Anisotropic three-photon Rabi model with a Kerr term: bounds on ⟨σz⟩

A doublet (σz = ±1, σ₊ = σ₋† = |↑⟩⟨↓|) couples to an untruncated oscillator a. In units of a's quantum,
H = a†a + 1.5σz + 0.05a†²a² + 0.02(a³σ₊ + a†³σ₋) + 0.1(a†³σ₊ + a³σ₋).
Enclose ⟨σz⟩ in the lowest of the states that H connects to |0,↓⟩ (no quanta).

Bounds are rounded outwards (lower ones down, upper ones up), and pivots are rounded down. Widths come from the printed numbers.

a³σ₊ annihilates |0,↓⟩, and a†³σ₊ and a†³σ₋ alternately generate |0,↓⟩, |3,↑⟩, |6,↓⟩, |9,↑⟩, |12,↓⟩, …. In this chain d(n) = ⟨n|H|n⟩ and β(n) = ⟨n−1|H|n⟩², counting sites from 0.
|6j,↓⟩: d(2j) = 6j − 1.5 + 0.05(6j)(6j−1) = 1.8j² + 5.7j − 1.5, β(2j) = 0.0004(6j)(6j−1)(6j−2).
|6j+3,↑⟩: d(2j+1) = (6j+3) + 1.5 + 0.05(6j+3)(6j+2) = 1.8j² + 7.5j + 4.8, β(2j+1) = 0.01(6j+3)(6j+2)(6j+1).
Thus d = −1.5, 4.8, 6, 14.1, 17.1, 27, 31.8, 43.5, … and β = 0, 0.06, 0.048, 5.04, 0.528, 27.3, 1.9584, 79.8, ….

The lowest state is a trial state for H + εσz, whose lowest level therefore obeys E(ε) ≤ E(0) + ε⟨σz⟩. So E(0) is needed from above, and E(±ε) from below. The state ψ = (50, −2) has Σψ² = 2504 and Σdψ² = −3750 + 19.2 = −3730.8, and the links subtract 2(100√0.06) ≥ 48.98, so ⟨H⟩ ≤ (−3730.8 − 48.98)/2504 ≤ −1.5094. Its own value of σz, (−2500 + 4)/2504 ≈ −0.997, is no bound.

For ε = 0.05, d(2j) = 1.8j² + 5.7j − 1.55 and d(2j+1) = 1.8j² + 7.5j + 4.85. For any weight q > 0, a link can lower the energy by at most qψ(n)² + (β/q)ψ(n−1)², by a completed square. So H ≥ diag R, with R(n) = d(n) − q(n) − β(n+1)/q(n+1) and q(0) = 0. The weights q(2j) = 0.05(6j)(6j−1) and q(2j+1) = 0.05(6j+3)(6j+2) give
R(2j) = 1.8j² + 5.7j − 1.55 − 0.05(6j)(6j−1) − 0.2(6j+1) = 4.8j − 1.75,
R(2j+1) = 1.8j² + 7.5j + 4.85 − 0.05(6j+3)(6j+2) − 0.008(6j+4) = 5.952j + 4.518.
Beyond site 3, R(n) ≥ R(4) = 7.85 ≥ x = −1.5595, so there the pivots of H − x, eliminated inwards by p(n) = d(n) − x − β(n+1)/p(n+1), are at least q(n). From q(4) = 6.6, rounding down:
p(3): 15.7095 − 0.528/6.6 → 15.6295
p(2): 7.5095 − 5.04/15.6295 → 7.187
p(1): 6.4095 − 0.048/7.187 → 6.4028
p(0): 0.0095 − 0.06/6.4028 → 0.0001
All are positive, so E(0.05) ≥ −1.5595.

For ε = −0.05, d(2j) = 1.8j² + 5.7j − 1.45 and d(2j+1) = 1.8j² + 7.5j + 4.75. The same q gives R(2j) = 4.8j − 1.65 and R(2j+1) = 5.952j + 4.418. Beyond site 3, R(n) ≥ R(4) = 7.95 ≥ x = −1.4598, and from q(4) = 6.6:
p(3): 15.5098 − 0.528/6.6 → 15.4298
p(2): 7.5098 − 5.04/15.4298 → 7.1831
p(1): 6.2098 − 0.048/7.1831 → 6.2031
p(0): 0.0098 − 0.06/6.2031 → 0.0001
So E(−0.05) ≥ −1.4598.

Hence ⟨σz⟩ ≥ (−1.5595 + 1.5094)/0.05 = −1.002 (which is trivial) and ⟨σz⟩ ≤ (−1.5094 + 1.4598)/0.05 = −0.992. With more digits in the energies:
last site kept | ε | lower | upper | width/range of σz
1 | ±0.1 | −0.9976 | −0.9963 | 6.5e-4
1 | ±0.01 | −1.0019 | −0.9921 | 0.0049
1 | ±0.001 | −1.046 | −0.948 | 0.049
3 | ±0.1 | −0.99708 | −0.99688 | 1.0e-4
3 | ±0.01 | −0.996994 | −0.996973 | 1.1e-5
3 | ±0.001 | −0.9969872 | −0.9969804 | 3.4e-6
5 | ±0.1 | −0.99708 | −0.99688 | 1.0e-4
5 | ±0.01 | −0.996994 | −0.996974 | 1.0e-5
5 | ±0.001 | −0.9969849 | −0.9969827 | 1.1e-6

The curvature −E″(0) ≈ 0.0019 adds about 0.0019|ε| to the width at small ε, while errors in the energies are divided by |ε|. From the row with last site 5 and ε = ±0.001, −0.9969849 ≤ ⟨σz⟩ ≤ −0.9969827.